# Onsager's bound, improved by the squares of the random-phase approximation: 4 electrons in 4 orbitals of [HS···CH₃···SH]⁻ with C 2.22 Å from S5 and 2.22 Å from S7

The reacting complex [HS···CH₃···SH]⁻, with C 2.22 Å from S5 and 2.22 Å from S7, in a straight line. Bond lengths in Å: C–H3 1.08. We keep 4 electrons in 4 localized RHF/cc-pVDZ orbitals, and freeze the other 40. Filled in the mean field: 1 = σ(C–H3), 2 = σ(C–S5). Empty: 3 = σ*(S5–C–S7), 4 = σ*(C–H3).

H = Σ h_pq E_pq + ½ Σ (pq|rs) (E_pq E_rs − δ_qr E_ps), where E_pq = a†_p↑ a_q↑ + a†_p↓ a_q↓. It is defined by these rounded integrals, in millihartree, with h_pq = h_qp and (pq|rs) = (qp|rs) = (rs|pq). Any others are zero.
h11 = −1858, h22 = −1351, h33 = −1031, h44 = −936, h12 = −80, h13 = 48, h14 = −71, h23 = 105, h24 = −27, h34 = 34
(11|11) = 717, (11|22) = 304, (11|33) = 437, (11|44) = 644, (22|22) = 491, (22|33) = 344, (22|44) = 292, (33|33) = 480, (33|44) = 425, (44|44) = 635
(12|12) = 9, (13|13) = 30, (14|14) = 153, (23|23) = 72, (24|24) = 5, (34|34) = 24
(11|12) = −3, (11|13) = 1, (11|14) = 7, (11|23) = −85, (11|24) = 14, (22|12) = 18, (22|13) = −24, (22|14) = 34, (22|23) = 50, (22|24) = 4, (22|34) = −19, (33|12) = 5, (33|14) = 99, (33|23) = −76, (33|24) = 5, (44|12) = −3, (44|14) = −14, (44|23) = −82, (44|24) = 14
(12|13) = −14, (12|14) = 5, (12|24) = 4, (12|34) = −11, (13|23) = −4, (13|24) = −9, (13|34) = 25, (14|23) = −32, (14|24) = −4, (23|24) = −5, (23|34) = −3, (24|34) = −9

Proved bounds are rounded outwards, the gaps between them come from the printed numbers, and a number after “at most” is rounded up. Means, estimates and other approximate numbers below are rounded one at a time, so a list of them can miss its exact total in the last digit, and one that shows as zero may just be small. The bounds and gains that are used to compare choices come from unrounded coefficients, so a proof with rounded ones can differ from them. Choices that are combined are tuned again together, so their gains do not simply add.

The aim is to bound the lowest energy E of 4 electrons from below, by writing H as nonnegative operators plus a one-electron operator. Write E12 for E_pq with p = 1 and q = 2, n1 = E11, T12 = E12 + E21 and |A|² = A†A.

## The repulsion as a sum of squares

Measure the densities from their mean-field values: δn1 = n1 − 2, δn2 = n2 − 2, δn3 = n3 and δn4 = n4. Let X_pq be δn_p for p = q and T_pq for p < q, and W = ½ Σ (pq|rs) X_pq X_rs, summed over p ≤ q and r ≤ s. Then H − W = Σ h_pq E_pq + J − S. Here J is the mean field's Hartree potential less its Hartree energy, and S = ½ Σ (pr|rq) E_pq is the self-interaction:
J = −3632 + 2042 n1 + 1590 n2 + 1562 n3 + 1872 n4 + 30 T12 − 46 T13 + 82 T14 − 70 T23 + 36 T24 − 38 T34
S = 454.5 n1 + 288.5 n2 + 303 n3 + 408.5 n4 + 3.5 T12 + 0.5 T13 + 11 T14 − 24.5 T23 + 10 T24 − 2.5 T34

Completing the square in each X in turn (a Cholesky factorization) writes W as a sum of squares of Hermitian operators, whose weights are all positive: δn1 359, δn2 181, δn3 72, δn4 26, T12 4.0, T13 3.8, T14 39, T23 5.0, T24 0.63, T34 0.71. Dropping W, as Onsager did, leaves
H ≥ −3632 − 270.5 n1 − 49.5 n2 + 228 n3 + 527.5 n4 − 53.5 T12 + 1.5 T13 + 59.5 T23 − T24 − 1.5 T34
A one-electron operator is least when the lowest eigenvectors of its matrix are filled with two electrons each. Its eigenvalues, rounded down, are −283.3, −49.2, 240.3 and 527.5, so E ≥ −3632 − 2·283.3 − 2·49.2 = −4297. Here and below, weights and slacks are shown rounded, but the weights' signs and the bounds on the eigenvalues were checked in exact arithmetic.

## A trial state

H is small enough to diagonalize numerically, so we use the ground state and its energy to choose a short trial state, allowing up to seven configurations and 26 determinants in all. For an upper bound, mix these configurations, where |2↑↓0⟩ means a†_1↑ a†_1↓ a†_2↑ a†_3↓ acting on the vacuum, and so on:
φ1 = |2200⟩
φ2 = |0202⟩
φ3 = |2020⟩
φ4 = |↑↑↓↓⟩ − 2|↑↓↑↓⟩ + |↑↓↓↑⟩ + |↓↑↑↓⟩ − 2|↓↑↓↑⟩ + |↓↓↑↑⟩
φ5 = |0220⟩
φ6 = |2↑↓0⟩ − |2↓↑0⟩
The determinant |2200⟩ has the energy −2·1858 − 2·1351 + 717 + 491 + 4·304 − 2·9 = −4012. By the Slater–Condon rules, the lower triangle of ⟨φi|H + 4012|φj⟩ is
φ1: 0
φ2: 153, 1722
φ3: 72, 0, 1119
φ4: −192, −126, −126, 16512
φ5: 30, 24, 9, 66, 1451
φ6: −2, 0, −254, 390, 28, 980
Take ψ = 100 φ1 − 9 φ2 − 7 φ3 + φ4 − 2 φ5 − 2 φ6. Then ⟨ψ|H + 4012|ψ⟩ = −208815 and ⟨ψ|ψ⟩ = 10154, so E ≤ −4012 − 208815/10154 ≤ −4032.5.

## Where the slack is

Dropping W treats every X as if it could stay at zero. But in |2200⟩ a transition density T_ia, from an orbital i to an emptier orbital a, has ⟨T_ia²⟩ = n_i − n_a, so the loss should be near ½ Σ (n_i − n_a)(ia|ia) = 30 + 153 + 72 + 5 = 260. The bounds are in fact about 264.5 apart, of which ⟨W⟩ in ψ is 226.5, and 37.9 is the one-electron operator's mean in ψ above its minimum. Rounding accounts for the remaining 0.1.

## Squares that nearly vanish on the ground state

The de-excitation E_ia gives zero on the mean-field state, so a square built around it wastes little. With a little T_ia added, w E_ia + c T_ia = (w + c) E_ia + c E_ai has the form of an annihilation operator of the random-phase approximation. For any C = Σ c_pq X_pq and w > 0,
|w E_ia + C|²/w = w E_ai E_ia + ½ (T_ia C + C T_ia) + C²/w + ½ [E_ai − E_ia, C].
The two middle terms come out of W. The commutator is a one-electron operator, by [E_pq, E_rs] = δ_qr E_ps − δ_ps E_rq. The first term has to be paid for by the gap between the two orbitals' levels, which are the coefficients of n_i and n_a in the bound on H above. The operator E_ai E_ia is at most 2, and vanishes if a is empty or i is full, so for any split w = u + v with u, v ≥ 0,
2u (2 − n_i) + 2v n_a − w E_ai E_ia ≥ 0.
Subtracting this from H raises level i by 2u and lowers level a by 2v. For an estimate take C = c T_ia alone. It uses up the term ½ K T_ia² of W, where K = (ia|ia), when c + c²/w = K/2, and its commutator c (n_a − n_i) then gains c for each electron that i has more than a. The levels meet when 2w + 2c reaches their gap Δ, which gives c = KΔ/(2K + 2Δ).

| excitation i → a | K | Δ | c | w | estimated gain |
| --- | --- | --- | --- | --- | --- |
| 1 → 3 | 30 | 498.5 | 14 | 235 | 28 |
| 1 → 4 | 153 | 798 | 64 | 335 | 128 |
| 2 → 3 | 72 | 277.5 | 28.6 | 110 | 57 |
| 2 → 4 | 5 | 577 | 2.5 | 286 | 5 |

Excitations that share an orbital have to share its distance from the Fermi level, so begin with the best set that share none, leaving out any that gains under a tenth as much as the largest. That is 1 → 4 and 2 → 3, for an estimated gain of 185. Once T_ia² is used up, W can stay positive only if its other terms with T_ia go too. So each further X_pq enters C with about (ia|pq)/(1 + 2c/w), less whatever any other squares already take of that coupling. Since all the levels have to fit around one Fermi level, we take w and its split into u and v from a numerical optimization of every coefficient, and then tune them to suit this rule for C.

For 1 → 4 take u = 100 and v = 190:
400 − 200 n1 + 380 n4 − 290 E41E14 ≥ 0
|290 E14 + C14|²/290 ≥ 0, with C14 = 62.5 T14 + δn1 + 26 δn2 + 66 δn3 − 14 δn4 + 4 T12 − 17.5 T23 − 3 T24
½ [E41 − E14, C14] = −62.5 n1 + 62.5 n4 + 1.5 T12 + 7.5 T14 + 2 T24

For 2 → 3 take u = 39 and v = 26:
156 − 78 n2 + 52 n3 − 65 E32E23 ≥ 0
|65 E23 + C23|²/65 ≥ 0, with C23 = 25 T23 − 48 δn1 + 30 δn2 − 38 δn3 − 47 δn4 − 2 T13 − 3.9 T14 − 3 T24 − 2 T34
½ [E32 − E23, C23] = −25 n2 + 25 n3 + T12 + 34 T23 + T24 − 1.5 T34

Subtract all these nonnegative operators from H. An exact Cholesky factorization confirms that what remains of W is still a sum of squares. Its terms in the T_ia² are roughly
15 T13² + 0.30 T14² + 0.33 T23² + 2.3 T24²
Dropping it leaves
H ≥ −4188 − 8 n1 + 53.5 n2 + 151 n3 + 85 n4 − 56 T12 + 1.5 T13 − 7.5 T14 + 25.5 T23 − 4 T24
Its eigenvalues, rounded down, are −42.8, 80.3, 85.6 and 158.2, so E ≥ −4188 − 2·42.8 + 2·80.3 = −4113.

The lower bound is at most 80.5 below the upper bound. Evaluating each nonnegative part in ψ shows where that slack lies.

| part | slack |
| --- | --- |
| the bound on E41E14 | 5.0 |
| the square for 1 → 4 | 7.0 |
| the bound on E32E23 | 0.7 |
| the square for 2 → 3 | 14.0 |
| what remains of W | 36.8 |
| the one-electron part | 17.0 |

## What to add next

- A square for another excitation takes its exchange integral out of W, but competes for the same gaps.
- The bound on E_ai E_ia is loose when both electrons have moved from i to a. Squares of pair operators can put that slack to use. A plain square leaves a loss of K − 2c = K²/(K + Δ), which is roughly twice the pair's true correlation energy, so they should win back about half of that.
- Any sum q of the δn is an integer, so q(q + 1) ≥ 0 and q(q − 1) ≥ 0. Subtracting a multiple of the first spends some of W to lower those orbitals' levels, and of the second to raise them, which can leave more room for u and v.
- A leftover term in T_ia lets the one-electron part mix i and a without paying any repulsion. Centring the squares on another density adds that density's potential, which can cancel the term.

With every coefficient optimized numerically, the inequalities used so far would give about −4107.4. The table has a selection of candidates. The last column is how much each candidate would add to that, optimized in the same way (computed, not proved).

| candidate | evidence | gain |
| --- | --- | --- |
| a square for 1 → 3 | what remains of W's T13² term is 28 in ψ, and level 3 is now 159 above level 1 | 15.9 |
| a square for 2 → 4 | what remains of W's T24² term is 5 in ψ, and level 4 is now 32 above level 2 | 6.4 |
| pair squares for 1 → 4 | ½ K²/(K + Δ) ≈ 12.3 | 10.3 |
| pair squares for 2 → 3 | ½ K²/(K + Δ) ≈ 7.4 | 14.5 |
| an upward shift of levels 1 and 4 | now at −8 and 85 | 0.0 |
| a downward shift of levels 2 and 3 | now at 54 and 151 | 0.0 |
| new centres | T23 has the coefficient 26, and level 3 is now 98 above level 2 | 14.8 |

Go through the best candidates in order of gain, keeping each that still adds enough to those already kept, up to three now and two more in a second and last round. What counts as enough is set afresh in each round, from its best gain and the distance to the upper bound. Take a square for 1 → 3, new centres and pair squares for 2 → 3, for a bound of about −4067.3.

After that the others would add: a square for 2 → 4, 2.5; pair squares for 1 → 4, 11.3; an upward shift of levels 1 and 4, 0.0; a downward shift of levels 2 and 3, 0.0.

Take pair squares for 1 → 4 as well, for a bound of about −4056.0.

## The improved proof

Start again from Onsager's form of H, with new weights and with operators D in place of the C. The weights are found as before, and the D follow the same rule as the C. With that rule and the rounding, the proof can fall short of the optimized bound.

With the pair operator P_p = a_p↓ a_p↑, the bound on E_ai E_ia still holds after subtracting 2u |P_i†|² + 2v |P_a|². Put in their place 2u |P_i† + t P_a†|² + 2v |P_a + t P_i|², which nearly vanish if −t is near the amplitude for moving the pair from i to a. Since 2 (P_a†P_i + P_i†P_a) = T_ia² − 2 E_ai E_ia + n_a − n_i, 2|P_i|² ≤ n_i and 2|P_a†|² ≤ 2 − n_a, that gives
2u (2 − n_i) + 2v n_a + ½ s (T_ia² + n_a − n_i) + u t² (2 − n_a) + v t² n_i − w E_ai E_ia ≥ 0,
where s = 2 (u + v) t and w = u + v + s. We round u t² and v t² up.

For 1 → 4 take u = 61, v = 176 and s = 57, so that t ≈ 0.12:
245.8 − 147.9 n1 + 379.6 n4 + 28.5 T14² − 294 E41E14 ≥ 0
|294 E14 + D14|²/294 ≥ 0, with D14 = 41.3 T14 − δn1 + 30 δn2 + 72 δn3 − 17 δn4 + 4 T12 − 0.2 T13 − 17.7 T23 − 4 T24
½ [E41 − E14, D14] = −41.3 n1 + 41.3 n4 + 2 T12 + 8 T14 + 2 T24 − 0.1 T34

For 2 → 3 take u = 52, v = 37 and s = 28, so that t ≈ 0.16:
210.6 − 117 n2 + 86.7 n3 + 14 T23² − 117 E32E23 ≥ 0
|117 E23 + D23|²/117 ≥ 0, with D23 = 17.9 T23 − 65 δn1 + 41 δn2 − 51 δn3 − 64 δn4 − 2 T13 − 7.1 T14 − 4 T24 − 2 T34
½ [E32 − E23, D23] = −17.9 n2 + 17.9 n3 + T12 + 46 T23 + T24 − 2 T34

For 1 → 3 take u = 56 and v = 0:
224 − 112 n1 − 56 E31E13 ≥ 0
|56 E13 + D13|²/56 ≥ 0, with D13 = 12 T13 − δn1 − 16 δn2 − δn3 − 2 δn4 − 10 T12 − T23 − 6 T24 + 17 T34
½ [E31 − E13, D13] = −12 n1 + 12 n3 + 0.5 T12 − 8.5 T14 − 5 T23

To recentre, replace each X by X − x in the D and in what remains of W, and each E_ia in its square by E_ia − x_ia/2. These squares stay nonnegative, and the commutators don't change. The x are tuned numerically along with the weights, and x_ia tends to have the opposite sign to the leftover coefficient of T_ia:
−0.04 for δn1, −0.04 for δn2, 0.06 for δn3, 0.04 for δn4, 0.08 for T12, 0.04 for T13, −0.04 for T14, −0.1 for T23, 0.18 for T24
The old squares minus the new ones is linear in the X, and joins the one-electron part. It is Σ (pq|rs) x_pq (X_rs − ½ x_rs) + ½ Σ (w − 2s) x_ia (T_ia − ½ x_ia). That comes to
−35.8775 + 21.68 n1 − 4.64 n2 + 19.5 n3 + 24.5 n4 + 0.26 T12 + 0.9 T13 − 3.1 T14 − 16.47 T23 + 1.66 T24 − 0.44 T34

Subtract all these nonnegative operators from H. An exact Cholesky factorization confirms that what remains of W is still a sum of squares. Its terms in the T_ia² are roughly
0.39 T13² + 0.47 T14² + 0.28 T23² + 1.7 T24²
Dropping it leaves
H ≥ −4348.2775 + 64.38 n1 + 80.76 n2 + 130.9 n3 + 131.1 n4 − 56.74 T12 + 2.4 T13 − 2.6 T14 + 2.03 T23 − 2.34 T24 + 0.16 T34
Its eigenvalues, rounded down, are 15, 129.8, 130.9 and 131.2, so E ≥ −4348.2775 + 2·15 + 2·129.8 = −4058.6775.

The lower bound is at most 26.2 below the upper bound. Evaluating each nonnegative part in ψ shows where that slack lies.

| part | slack |
| --- | --- |
| the bound on E41E14 | 0.9 |
| the square for 1 → 4 | 1.6 |
| the bound on E32E23 | 1.7 |
| the square for 2 → 3 | 3.7 |
| the bound on E31E13 | 2.0 |
| the square for 1 → 3 | 5.5 |
| what remains of W | 8.5 |
| the one-electron part | 2.3 |

## Result

So, rounding outwards, −4058.7 ≤ E ≤ −4032.5 is proved for this Hamiltonian. The window is 26.2 millihartree wide, against the 20.5 by which the upper bound lies below the mean-field determinant. Diagonalizing in floating point gives E ≈ −4033.2, which isn't part of the proof.